A donor beside a square quantum well in a magnetic field

An electron between hard walls at z = 0 and 1 has H = ½(p + A)² − 1/r, with r measured from z = −0.25 on the axis, and A = (−y, x), in effective atomic units. In the continuum, enclose E, the lowest level with L_z = −1, measured from ½π² + 1.

Bounds are rounded outwards (lower ones down, upper ones up), with the costs Δ rounded down, and θ and the lowest K up. Percentages come from the printed bounds, and the one after “at most” is rounded up.

With ρ the distance in the plane, 1/r ≤ 1/ρ, and dropping the diamagnetic term gives the two-dimensional level n = 3/2, E ≥ −2/9 − 2, the last term being B(L_z − 1)/2.

Subband n is sin(nπz). The next six subbands, 2, 3, 4, 5, 6 and 7, cost 3, 8, 15, 24, 35 and 48 times ½π² more than the lowest, or at least Δ = 14.8, 39.4, 74, 118, 172 and 236. Hydrogen's ground state and the diamagnetic inequality give ⟨1/r⟩ ≤ √(2⟨K⟩) for the whole kinetic energy K. The ratio of that bound to K's excess over the threshold falls as K grows. So in the higher subbands it is greatest at their lowest K, about 20.8, where it's √41.6/14.8 ≤ θ = 0.44. So 0.56Δ is left after the attraction. Let V(ρ) be the elements of 1/r from the lowest subband, with V₁ the diagonal one. Keeping that subband alone, the planar well of depth V₁ bounds E from above. Completing a square with each higher subband's remaining cost gives the deeper well W = V₁ + ΣV²/(0.56Δ), which bounds it from below. The table shows three of the V. Its W sums five, unrounded, and charges the rest of the variance to the sixth Δ.
ρ | 1/ρ | V₁ | V to 2 | V to 3 | V to 4 | variance of 1/r | W | 2/ρ − 1.671 + 0.5ρ²
0.04 | 25.0 | 1.42 | 0.37 | 0.11 | 0.066 | 0.16 | 1.44 | 48.3
0.06 | 16.7 | 1.42 | 0.37 | 0.11 | 0.065 | 0.15 | 1.43 | 31.7
0.1 | 10.0 | 1.41 | 0.36 | 0.11 | 0.062 | 0.15 | 1.42 | 18.3
0.2 | 5.00 | 1.36 | 0.32 | 0.086 | 0.048 | 0.11 | 1.37 | 8.35
0.3 | 3.33 | 1.29 | 0.28 | 0.062 | 0.035 | 0.082 | 1.30 | 5.04
0.5 | 2.00 | 1.13 | 0.19 | 0.026 | 0.016 | 0.036 | 1.14 | 2.45
0.7 | 1.43 | 0.983 | 0.12 | 0.0090 | 0.0085 | 0.015 | 0.985 | 1.43
1 | 1.00 | 0.800 | 0.067 | 1.9e-4 | 0.0041 | 0.0045 | 0.801 | 0.829
2 | 0.500 | 0.467 | 0.014 | −0.0012 | 9.2e-4 | 1.9e-4 | 0.467 | 1.33
3 | 0.333 | 0.323 | 0.0045 | −5.3e-4 | 3.3e-4 | 2.1e-5 | 0.323 | 3.50
The last column is proved to exceed W, so E ≥ −2 + 1.671 − 2²/(2·1.5²) ≥ −1.218. The mean squared separation along z is 1·(31/48 − 0.5/π²) ≈ 0.595, so far out V₁ ≈ 1/ρ − 0.298/ρ³.

Fine staircases put V₁'s level between −0.71123 and −0.71098, so E ≤ −0.71098. All the V² add up to the variance of 1/r in the lowest subband, so W's sum can stop after a few terms, with the remainder charged to the next Δ:
terms | next Δ | lower | gap/binding | seconds
0 | 14.8 | −0.71203 | 0.15% | 0.4
1 | 39.4 | −0.71202 | 0.15% | 0.4
2 | 74 | −0.71202 | 0.15% | 0.4
3 | 118 | −0.71202 | 0.15% | 0.4
5 | 236 | −0.71202 | 0.15% | 0.4
So one subband misses at most 0.15% of the binding energy, which is taken at the upper bound. The staircases' own error is 24% of the last gap.

The one-subband state has ⟨ρ⟩ ≈ 1.25 and ⟨V₁⟩ ≈ 0.727, and ⟨V²⟩/Δ is 0.0064/14.8 ≈ 4.3e-4 for 2, 1.1e-4/39.4 ≈ 2.8e-6 for 3, 4.7e-5/74 ≈ 6.4e-7 for 4, 4.0e-6/118 ≈ 3.4e-8 for 5 and 3.5e-6/172 ≈ 2.0e-8 for 6 (uncertified).

Scaling the whole geometry, with each E measured from its own subband:
width | θ | lower | upper | gap/binding
0.3 | 0.13 | −0.906895 | −0.906605 | 0.032%
0.6 | 0.26 | −0.820396 | −0.819986 | 0.050%
0.8 | 0.35 | −0.764076 | −0.763444 | 0.083%
1 | 0.44 | −0.71202 | −0.71098 | 0.15%
1.2 | 0.54 | −0.66490 | −0.66316 | 0.26%